³⁰Na in the d5/2–s1/2–d3/2 shell model with a contact force, spin 3

³⁰Na is modelled as three protons and eleven neutrons outside an inert ¹⁶O core, in the finite basis of the orbits 0d5/2, 1s1/2 and 0d3/2 at ε = 0, 0.9 and 5.1 MeV. They interact only through the contact force −C b³ δ(r₁ − r₂), for oscillator orbitals of length b, with C = 40 MeV for pairs of isospin 0 and 60 MeV for isospin 1. Bound E, the lowest of the 84 levels with spin I = 3.

Bounds are rounded outwards (lower ones down, upper ones up). Gaps come from the printed numbers.

Diagonal elements of the interaction V, in MeV:
d5/2–d5/2, J = 0…5: −3.00, −1.09, −0.69, −0.61, −0.29, −0.95
d5/2–s1/2, J = 2, 3: −0.32, −0.79 (T = 0) and −0.71, 0 (T = 1)
d5/2–d3/2, J = 1…4: −2.40, −0.95, −0.50, −0.95 (T = 0) and 0, −0.34, 0, −1.14 (T = 1)
s1/2–s1/2, J = 0, 1: −2.44, −1.63
s1/2–d3/2, J = 1, 2: −0.79, −0.48 (T = 0) and 0, −0.48 (T = 1)
d3/2–d3/2, J = 0…3: −2.00, −0.80, −0.40, −0.80
Between J = 0 pairs in d5/2, s1/2, d3/2, V ≈ [−3.00, −1.03, −2.45; −1.03, −2.44, −0.84; −2.45, −0.84, −2.00].

Average over all determinants of protons (d5/2)³, neutrons (d5/2)⁶ (s1/2)² (d3/2)³. Pair counts times means of the unrounded V, isospin 0 then 1, are 10.5·(−0.857) + 25.5·(−0.600) for d5/2–d5/2, 3·(−0.595) + 15·(−0.298) for d5/2–s1/2, 4.5·(−1.000) + 22.5·(−0.500) for d5/2–d3/2, 1·(−2.441) for s1/2–s1/2, 6·(−0.298) for s1/2–d3/2 and 3·(−0.667) for d3/2–d3/2. With Σε = 17.1, this centroid, taken without regard to spin, is −35.43.

H is the sum over 91 pairs of V + (ε₁ + ε₂)/13, whose lowest eigenvalues, with their (J, T), are at least −5.303 (0, 1), −3.437 (1, 0), −1.967 (2, 1), −1.719 (0, 1) and −1.369 (3, 0). So E ≥ 91·(−5.303) ≥ −482.58. By Yang's bound one pair state holds at most 14·12/(2·24) = 7/2 pairs, so filling the multiplets gives E ≥ (21/2)·(−5.303) + (21/2)·(−3.437) + (105/2)·(−1.967) + (21/2)·(−1.719) + 7·(−1.369) ≥ −222.67.

Minimizing ⟨H⟩ over two-body density matrices that obey necessary conditions gives a lower bound. Coupled to good angular momentum, the matrix has 63 entries, with ⟨I²⟩ = 12 (which fixes the spin only on average) and ⟨T²⟩ ≥ 20. D, Q and G require ⟨O†O⟩ ≥ 0 for O = aa, a†a† and a†a, and T1 and T2 require ⟨O†O + OO†⟩ ≥ 0 for a†a†a† and a†a†a, in blocks labelled by the rank and isospin of O. Where a row's optimum clearly violates a block not yet imposed, one is named. The last row gives up isospin averaging, to fix exactly Z = 3 valence protons.
conditions | blocks, largest size | E ≥ | gap | violated eigenvalue | time
D | 10, 5 | −304.85 | 10424% | G(1, 0): −16 | 30 ms
DQ | 20, 5 | −163.46 | 4901% | G(1, 0): −4.0 | 60 ms
DG | 22, 8 | −52.22 | 556% | Q(3, 0): −0.24 | 70 ms
DQG | 32, 8 | −45.18 | 281% | T2(3/2, 1/2): −0.17 | 90 ms
+T1 | 45, 22 | −44.16 | 241% | T2(3/2, 1/2): −0.10 | 0.2 s
+T2 | 60, 66 | −42.22 | 165% | – | 1 s
+sharp Z | 64, 130 | −39.29 | 51% | – | 31 s
From above, diagonalization (216 states, 70 ms) gives −37.99. So −39.29 ≤ E ≤ −37.99 MeV, with the lower bound from the +sharp Z row, whose own certificate isn't printed. Gaps to that upper bound are shares of 2.56 MeV, the trial state's gain below the centroid.

In the trial state, the DQG certificate's squares make up its gap of 7.19 MeV (G 55%, Q 41%, D 4%). Of its 12 G blocks, these matter most. Listed, from unrounded values, are the lowest eigenvalue at the DQ optimum, the MeV lost if the block is dropped, its squares' value in the trial state, and the main transitions in its leading square.
block | eigenvalue | loss | value | transitions
(1, 0) | −4.00 | 21 | 1.67 | 51% d3/2→d5/2, 13% d5/2→d5/2, 13% s1/2→s1/2
(3, 0) | −2.37 | 7.6 | 1.28 | 67% d3/2→d5/2, 16% d5/2→d5/2, 8% d3/2→d3/2
(2, 0) | −3.09 | 5.4 | 0.77 | 40% s1/2→d5/2, 23% d3/2→s1/2, 18% d3/2→d5/2
(4, 0) | −1.27 | 0.37 | 0.22 | 74% d3/2→d5/2, 26% d5/2→d3/2

The orbits' occupations (uncertified), and the number of pairs in the fullest J = 0 isotriplet:
optimum | d5/2 | s1/2 | d3/2 | pairs
DQ | 8.00 | 2.00 | 4.00 | 26.53
DQG | 8.13 | 2.37 | 3.49 | 2.30
+T1 | 8.09 | 2.44 | 3.47 | 2.59
+T2 | 8.33 | 2.45 | 3.22 | 2.31
diagonalization | 8.60 | 2.29 | 3.11 | 2.02

The lowest level of each of these spins, with the same H, has these two lower bounds and upper bound:
I | DQG | +T2, proton number fixed exactly | E ≤
0 | −46.01 | −39.37 | −36.74
1 | −45.88 | −40.00 | −37.93
2 | −45.61 | −39.91 | −37.92
3 | −45.18 | −39.29 | −37.99
4 | −44.60 | −38.35 | −37.74
5 | −43.80 | −37.10 | −35.40
6 | −42.77 | −35.15 | −35.11
These figures can't order I = 0, 1, 2 or 4 against I = 3. Above the I = 3 level, I = 5 lies at 0.89 to 3.89 and I = 6 lies at 2.84 to 4.18 MeV.